Anticommuting sets for the Majorana–Hubbard model on a graph of six sites and six bonds

The γᵢ are Hermitian, with γᵢγⱼ + γⱼγᵢ = 2δᵢⱼ, and act on 8 states, of both fermion parities. A string is a Hermitian product such as iγ₁γ₂, and squares to 1. Enclose the lowest eigenvalue E₀ of
  (a) H = −iγ₁γ₂ − iγ₂γ₃ − iγ₂γ₄ − iγ₂γ₅ − iγ₄γ₆ − iγ₅γ₆ + 2γ₂γ₄γ₅γ₆
  (b) H = iγ₁γ₂ + iγ₂γ₃ + iγ₂γ₄ + iγ₂γ₅ + iγ₄γ₆ + iγ₅γ₆ − γ₂γ₄γ₅γ₆
  (c) H = 3iγ₁γ₂ + 3iγ₂γ₃ + 3iγ₂γ₄ + 3iγ₂γ₅ + 2iγ₄γ₆ + 2iγ₅γ₆ + 2γ₂γ₄γ₅γ₆

Bounds are rounded outwards (lower ones down, upper ones up). Percentages come from the rounded numbers as printed.

(a) Giving each term its own lowest eigenvalue, E₀ ≥ −8. These terms anticommute:
  iγ₁γ₂ with iγ₂γ₃, iγ₂γ₄, iγ₂γ₅, γ₂γ₄γ₅γ₆
  iγ₂γ₃ with iγ₂γ₄, iγ₂γ₅, γ₂γ₄γ₅γ₆
  iγ₂γ₄ with iγ₂γ₅, iγ₄γ₆
  iγ₂γ₅ with iγ₅γ₆
  iγ₄γ₆ with iγ₅γ₆
A sum Σ aP of mutually anticommuting strings squares to Σ a², so it is at least −√(Σ a²). Splitting the terms into such groups,
  −iγ₁γ₂ − iγ₂γ₃ + 2γ₂γ₄γ₅γ₆ ≥ −√(1 + 1 + 4) = −√6
  −iγ₂γ₄ − iγ₂γ₅ ≥ −√(1 + 1) = −√2
  −iγ₄γ₆ − iγ₅γ₆ ≥ −√(1 + 1) = −√2
and E₀ ≥ −2√2 − √6 ≥ −5.2780.

Putting a = ⟨P⟩ gives Σ⟨P⟩² ≤ 1 on any such set. These inequalities can be added with weights, even where the sets overlap. The weighted sets
  2 × {iγ₁γ₂, iγ₂γ₃, iγ₂γ₄, iγ₂γ₅}
  2 × {iγ₄γ₆, iγ₅γ₆}
  3 × {iγ₁γ₂, iγ₂γ₃, γ₂γ₄γ₅γ₆}
add up to 5⟨iγ₁γ₂⟩² + 5⟨iγ₂γ₃⟩² + 2⟨iγ₂γ₄⟩² + 2⟨iγ₂γ₅⟩² + 2⟨iγ₄γ₆⟩² + 2⟨iγ₅γ₆⟩² + 3⟨γ₂γ₄γ₅γ₆⟩² ≤ 7. By Cauchy–Schwarz, with each squared coupling divided by its coefficient in that sum,
  ⟨H⟩² ≤ 7·(1/5 + 1/5 + 1/2 + 1/2 + 1/2 + 1/2 + 4/3) = 392/15,
so E₀ ≥ −14√30/15 ≥ −5.1121.

For an upper bound, start from the uniform mixture with iγ₂γ₄ = iγ₅γ₆ = 1. With c = cos θ and s = sin θ, U = exp(iθG/2) has U†PU = cP + i·sPG if P anticommutes with G. Apply U in turn for
  G = γ₃γ₄γ₅γ₆, c₁ = 24/25, s₁ = 7/25
  G = γ₁γ₄γ₅γ₆, c₂ = 24/25, s₂ = −7/25
Only products of the fixed strings have nonzero means in the starting state, so ⟨iγ₁γ₂⟩ = −c₁s₂ = 168/625, ⟨iγ₂γ₃⟩ = s₁ = 7/25, ⟨iγ₂γ₄⟩ = c₁c₂ = 576/625, ⟨iγ₂γ₅⟩ = ⟨iγ₄γ₆⟩ = 0, ⟨iγ₅γ₆⟩ = 1, ⟨γ₂γ₄γ₅γ₆⟩ = −c₁c₂ = −576/625. This gives ⟨H⟩ = −168/625 − 7/25 − 576/625 − 1 + 2·(−576/625) = −4.3136.

Hence −5.1121 ≤ E₀ ≤ −4.3136, a gap of 19% of the trial energy's depth below the spectrum's mean (at 0). Numerically (uncertified) E₀ ≈ −4.3525, so the lower bound has 95% of the slack.

(b) Term by term, E₀ ≥ −7. Grouping the terms,
  iγ₁γ₂ + iγ₂γ₃ + iγ₂γ₄ + iγ₂γ₅ ≥ −√(1 + 1 + 1 + 1) = −2
  iγ₄γ₆ + iγ₅γ₆ ≥ −√(1 + 1) = −√2
  −γ₂γ₄γ₅γ₆ ≥ −1
and E₀ ≥ −3 − √2 ≥ −4.4143.

The weighted sets
  6 × {iγ₁γ₂, iγ₂γ₃, iγ₂γ₄, iγ₂γ₅}
  5 × {iγ₄γ₆, iγ₅γ₆}
  4 × {iγ₁γ₂, iγ₂γ₃, γ₂γ₄γ₅γ₆}
add up to 10⟨iγ₁γ₂⟩² + 10⟨iγ₂γ₃⟩² + 6⟨iγ₂γ₄⟩² + 6⟨iγ₂γ₅⟩² + 5⟨iγ₄γ₆⟩² + 5⟨iγ₅γ₆⟩² + 4⟨γ₂γ₄γ₅γ₆⟩² ≤ 15. By Cauchy–Schwarz,
  ⟨H⟩² ≤ 15·(1/10 + 1/10 + 1/6 + 1/6 + 1/5 + 1/5 + 1/4) = 71/4,
so E₀ ≥ −√71/2 ≥ −4.2131.

For an upper bound, start from the uniform mixture with iγ₁γ₂ = iγ₄γ₆ = −1. Apply U in turn for
  G = iγ₁γ₅, c₁ = 3/5, s₁ = −4/5
  G = iγ₁γ₃, c₂ = 21/29, s₂ = −20/29
  G = iγ₁γ₄, c₃ = 40/41, s₃ = −9/41
Then ⟨iγ₁γ₂⟩ = −c₁c₂c₃ = −504/1189, ⟨iγ₂γ₃⟩ = c₁s₂ = −12/29, ⟨iγ₂γ₄⟩ = c₁c₂s₃ = −567/5945, ⟨iγ₂γ₅⟩ = s₁ = −4/5, ⟨iγ₄γ₆⟩ = −c₃ = −40/41, ⟨iγ₅γ₆⟩ = 0, ⟨γ₂γ₄γ₅γ₆⟩ = −s₁c₃ = 32/41. This gives ⟨H⟩ = −504/1189 − 12/29 − 567/5945 − 4/5 − 40/41 − 32/41 ≤ −3.4891.

Hence −4.2131 ≤ E₀ ≤ −3.4891, a gap of 21% of the trial energy's depth below the spectrum's mean (at 0). Numerically E₀ ≈ −3.5576, so the lower bound has 91% of the slack.

(c) Term by term, E₀ ≥ −18. Grouping the terms,
  3iγ₁γ₂ + 3iγ₂γ₃ + 3iγ₂γ₄ + 3iγ₂γ₅ ≥ −√(9 + 9 + 9 + 9) = −6
  2iγ₄γ₆ + 2iγ₅γ₆ ≥ −√(4 + 4) = −2√2
  2γ₂γ₄γ₅γ₆ ≥ −2
and E₀ ≥ −8 − 2√2 ≥ −10.8285.

The weighted sets
  2 × {iγ₁γ₂, iγ₂γ₃, iγ₂γ₄, iγ₂γ₅}
  1 × {iγ₄γ₆, iγ₅γ₆}
  1 × {iγ₁γ₂, iγ₂γ₃, γ₂γ₄γ₅γ₆}
add up to 3⟨iγ₁γ₂⟩² + 3⟨iγ₂γ₃⟩² + 2⟨iγ₂γ₄⟩² + 2⟨iγ₂γ₅⟩² + ⟨iγ₄γ₆⟩² + ⟨iγ₅γ₆⟩² + ⟨γ₂γ₄γ₅γ₆⟩² ≤ 4. By Cauchy–Schwarz,
  ⟨H⟩² ≤ 4·(9/3 + 9/3 + 9/2 + 9/2 + 4 + 4 + 4) = 108,
so E₀ ≥ −6√3 ≥ −10.3924.

For an upper bound, start from the uniform mixture with iγ₂γ₄ = iγ₅γ₆ = −1. Apply U in turn for
  G = iγ₁γ₄, c₁ = 15/17, s₁ = 8/17
  G = iγ₃γ₄, c₂ = 15/17, s₂ = −8/17
  G = iγ₂γ₆, c₃ = 40/41, s₃ = 9/41
Then ⟨iγ₁γ₂⟩ = −s₁c₃ = −320/697, ⟨iγ₂γ₃⟩ = c₁s₂c₃ = −4800/11849, ⟨iγ₂γ₄⟩ = −c₁c₂c₃ = −9000/11849, ⟨iγ₂γ₅⟩ = −s₃ = −9/41, ⟨iγ₄γ₆⟩ = c₁c₂s₃ = 2025/11849, ⟨iγ₅γ₆⟩ = −c₃ = −40/41, ⟨γ₂γ₄γ₅γ₆⟩ = −c₁c₂ = −225/289. This gives ⟨H⟩ = 3·(−320/697) + 3·(−4800/11849) + 3·(−9000/11849) + 3·(−9/41) + 2·(2025/11849) + 2·(−40/41) + 2·(−225/289) ≤ −8.6963.

Hence −10.3924 ≤ E₀ ≤ −8.6963, a gap of 20% of the trial energy's depth below the spectrum's mean (at 0). Numerically E₀ ≈ −8.9161, so the lower bound has 87% of the slack.